Eight impenetrable particles of unequal masses

Point particles of masses 1, 6, 4, 1, 1, 6, 6 and 4 keep that order in a hard box of length 1. H = −Σ(1/mᵢ)∂ᵢ², and ψ vanishes at every contact, so this is a billiard in an 8-simplex. Bound its ground energy E, in units of π².

Bounds are rounded outwards (lower ones down, upper ones up). Percentages come from the printed bounds.

Equal masses m are free fermions with E = 204/m, and adding mass lowers E, so 34 ≤ E ≤ 204.

Let s₀, …, s₈ be the gaps. Their product φ is positive, and its local energy Hφ/φ, whose minimum is a lower bound (Barta), is 2/(s₀s₁) + 1/(3s₁s₂) + 1/(2s₂s₃) + 2/(s₃s₄) + 2/(s₄s₅) + 1/(3s₅s₆) + 1/(3s₆s₇) + 1/(2s₇s₈). Apply AM–GM with the weights (8, 2, 3, 6, 6, 2, 3, 5)/35. The resulting monomial is least at s = (8, 10, 5, 9, 12, 8, 5, 8, 5)/70, so π²E ≥ 8×35³/(5¹⁵·6¹²·8³²·9⁹·10¹⁰·12¹⁹·18³·20⁵)^(1/35), or E ≥ 54.77.

Dropping the kinetic energy of every (k + 1)-th particle turns it into a wall that may stand anywhere. A block between walls costs e/length², and by Hölder the blocks together cost at least (Σ∛e)³. Unequal blocks are triangles and tetrahedra, certified by finite elements. Their e and all cube roots are rounded down.

k | frozen particles | blocks' masses and e | cost
1 | 1, 3, 5, 7 | (6) 1/6; (1) 1; (6) 1/6; (4) 1/4 | (0.550 + 1 + 0.550 + 0.629)³ ≥ 20.32
1 | 2, 4, 6, 8 | (1) 1; (4) 1/4; (1) 1; (6) 1/6 | (1 + 0.629 + 1 + 0.550)³ ≥ 32.12
2 | 1, 4, 7 | (6, 4) 1.031; (1, 6) 2.475; (4) 1/4 | (1.010 + 1.352 + 0.629)³ ≥ 26.75
2 | 2, 5, 8 | (1) 1; (4, 1) 2.812; (6, 6) 5/6 | (1 + 1.411 + 0.941)³ ≥ 37.66
2 | 3, 6 | (1, 6) 2.475; (1, 1) 5; (6, 4) 1.031 | (1.352 + 1.709 + 1.010)³ ≥ 67.46
3 | 1, 5 | (6, 4, 1) 5.678; (6, 6, 4) 2.713 | (1.784 + 1.394)³ ≥ 32.09
3 | 2, 6 | (1) 1; (4, 1, 1) 9.474; (6, 4) 1.031 | (1 + 2.115 + 1.010)³ ≥ 70.18
3 | 3, 7 | (1, 6) 2.475; (1, 1, 6) 8.718; (4) 1/4 | (1.352 + 2.058 + 0.629)³ ≥ 65.89
3 | 4, 8 | (1, 6, 4) 5.857; (1, 6, 6) 5.220 | (1.802 + 1.734)³ ≥ 44.21

Each particle moves in k of its k + 1 rows, so E ≥ 20.32 + 32.12 ≥ 52.44, E ≥ (26.75 + 37.66 + 67.46)/2 ≥ 65.93 and E ≥ (32.09 + 70.18 + 65.89 + 44.21)/3 ≥ 70.79. From above, try Πsᵃ, with a power a for each gap.

gap | adjacent Σ1/m | a | Σ(1/m)/(2a − 1) | mean s
s₀ | 1 | 3/2 | 1/2 | 4/36 = 0.111
s₁ | 1 + 1/6 = 7/6 | 7/4 | 7/15 | 4.5/36 = 0.125
s₂ | 1/6 + 1/4 = 5/12 | 5/4 | 5/18 | 3.5/36 = 0.097
s₃ | 1/4 + 1 = 5/4 | 7/4 | 1/2 | 4.5/36 = 0.125
s₄ | 1 + 1 = 2 | 2 | 2/3 | 5/36 = 0.139
s₅ | 1 + 1/6 = 7/6 | 7/4 | 7/15 | 4.5/36 = 0.125
s₆ | 1/6 + 1/6 = 1/3 | 5/4 | 2/9 | 3.5/36 = 0.097
s₇ | 1/6 + 1/4 = 5/12 | 5/4 | 5/18 | 3.5/36 = 0.097
s₈ | 1/4 | 1 | 1/4 | 3/36 = 0.083

With Σ(2a + 1) = 36 and the fourth column's sum, Dirichlet's integral gives π²E ≤ 35×34×(653/180)/4. A polynomial factor improves on it:

degree | terms | E ≤ | excess over 70.79 | time
0 | 1 | 109.4 | 55% | 7 ms
1 | 9 | 106.9 | 51% | 8 ms
2 | 45 | 98.22 | 39% | 10 ms
3 | 165 | 95.44 | 35% | 60 ms

So 70.79 ≤ E ≤ 95.44, where the lower bound is that of k = 3. The last trial state has the mean gaps (0.117, 0.125, 0.092, 0.132, 0.153, 0.129, 0.085, 0.090, 0.077).